Bounds on the charge gap of pentalene in the Hubbard model

The molecule is C₈H₆, with the SMILES C1=CC2=CC=CC2=C1. Its eight carbons, numbered in that order, have one π orbital each, and the nine bonds are 1–2–…–8, 1–8 and 3–7. The Hamiltonian is H = −Σ tᵢⱼhᵢⱼ + U Σ nᵢ↑nᵢ↓, where hᵢⱼ = Σσ (c†ᵢσ cⱼσ + h.c.) hops along a bond. The hopping tᵢⱼ is 0.9 on 3–7, and 1 on the other bonds, with U = 3.

E(N) is the lowest energy of this finite lattice model with N π electrons and any spin. We bound Δ = E(9) + E(7) − 2E(8), the model's ionization energy less its electron affinity.

Bounds are rounded outwards (lower ones down, upper ones up). Differences and percentages come from the printed numbers.

The Hückel levels are −2.2992, −1.4142, −1.0341, −0.4284, 0, 1.4142, 1.8276 and 1.9341, so eight free electrons close a shell below a gap of 0.4284. Atom by atom, the frontier orbitals are (0.51, 0.11, −0.46, 0.11, 0.51, 0.11, −0.46, 0.11) at −0.4284 and (0, 0.50, 0, −0.50, 0, 0.50, 0, −0.50) at 0.

energy | N = 7 | N = 8 | N = 9 | second difference
free electrons | −9.9234 | −10.3518 | −10.3518 | 0.4284
least interaction energy | 0 | 0 | 3 | 3
best determinant found (upper bounds) | −5.677 | −4.876 | −3.135 | 0.940
Lanczos vector (upper bounds) | −6.568 | −5.625 | −3.966 | 0.716

The Lanczos vectors have spins 1/2, 0 and 1/2. To prove Δ > 0, lower bounds on E(7) and E(9) must add up to more than 2×(−5.625) = −11.250. For each N we minimize ⟨H⟩ over moments for which ⟨A†B⟩ is a positive semidefinite matrix and ⟨A†(Σnᵢ − N)⟩ = 0, averaging over the four permutations of the atoms that preserve H, and verify the dual solution in interval arithmetic. For N = 7 and 9 every multiplet has a member with total Sᶻ = ½, so that is fixed too. Rung 0 draws A and B from 1, cᵢσ, nᵢ, nᵢ↑nᵢ↓, cᵢ↑cᵢ↓ and the spins Sᵢ, and each later rung adds a family, all together with adjoints, spin-rotated images and i ↔ j.

rung | added | most moments | seconds | E(7) ≥ | E(8) ≥ | E(9) ≥ | Δ ≥ | Δ ≤
0 | – | 124 | 0.4 | −9.924 | −10.090 | −7.352 | −6.026 | 9.646
1 | nᵢ↓cᵢ↑ on the 8 atoms | 174 | 0.4 | −7.359 | −6.531 | −4.551 | −0.660 | 2.528
2 | Sᶻᵢcⱼ↑ + S⁻ᵢcⱼ↓ on the 9 bonds | 370 | 1.2 | −6.924 | −6.041 | −4.217 | 0.109 | 1.548
3 | Sᶻᵢcₖ↑ + S⁻ᵢcₖ↓ on the 12 pairs i, k two bonds apart | 828 | 6.3 | −6.813 | −5.865 | −4.120 | 0.317 | 1.196
4 | c†c and cc on all 28 pairs (the D, Q and G conditions) | 1440 | 26 | −6.732 | −5.792 | −4.072 | 0.446 | 1.050
5 | nᵢcⱼ↑ on the 9 bonds | 1798 | 37 | −6.724 | −5.780 | −4.065 | 0.461 | 1.026
6 | c†ⱼ↓cᵢ↑cᵢ↓ on the 9 bonds | 2251 | 56 | −6.691 | −5.766 | −4.039 | 0.520 | 0.998

Rung 2 is the first to prove Δ > 0. By the last, eight electrons are favoured over both 7 and 9 for every chemical potential between −5.625 + 6.691 = 1.066 and −4.039 + 5.625 = 1.586. From rung 4 on, the interaction provably widens the free gap of 0.4284. The last brackets on the three energies are 0.123, 0.141 and 0.073 wide, which makes that on Δ 0.478 wide, or 67% of the trial states' |Δ|.

Rung 6 gives these bounds when it is told less about the sector.

rung 6 with | E(7) ≥ | E(8) ≥ | E(9) ≥ | Δ ≥ | Δ ≤
no condition on Sᶻ | −6.728 | −5.766 | −4.067 | 0.455 | 0.998
only ⟨Σnᵢ⟩ = N | −6.729 | −5.766 | −4.067 | 0.454 | 0.998

These are some of the last rung's uncertified moments, with the symmetry-averaged trial states' in brackets.

moment | N = 7 | N = 8 | N = 9
⟨n₁⟩ | 0.900 (0.908) | 0.997 (0.989) | 1.131 (1.134)
⟨n₂⟩ | 0.850 (0.844) | 1.004 (1.016) | 1.093 (1.089)
⟨n₃⟩ | 0.900 (0.905) | 0.995 (0.980) | 1.182 (1.187)
Σ⟨nᵢ↑nᵢ↓⟩ | 0.698 (0.778) | 0.965 (1.009) | 1.756 (1.804)

For other values of U rung 6 gives:

U | E(7) | E(8) | E(9) | Δ ≥ | trial Δ | Δ ≤
1 | [−8.573, −8.562] | [−8.423, −8.415] | [−8.000, −7.993] | 0.257 | 0.275 | 0.291
2 | [−7.502, −7.450] | [−6.870, −6.766] | [−5.901, −5.870] | 0.129 | 0.212 | 0.420
4 | [−6.085, −5.881] | [−4.911, −4.731] | [−2.372, −2.252] | 1.005 | 1.329 | 1.689
8 | [−4.703, −4.350] | [−2.902, −2.727] | [3.167, 3.392] | 3.918 | 4.496 | 4.846
16 | [−3.636, −3.337] | [−1.514, −1.420] | [12.313, 12.513] | 11.517 | 12.016 | 12.204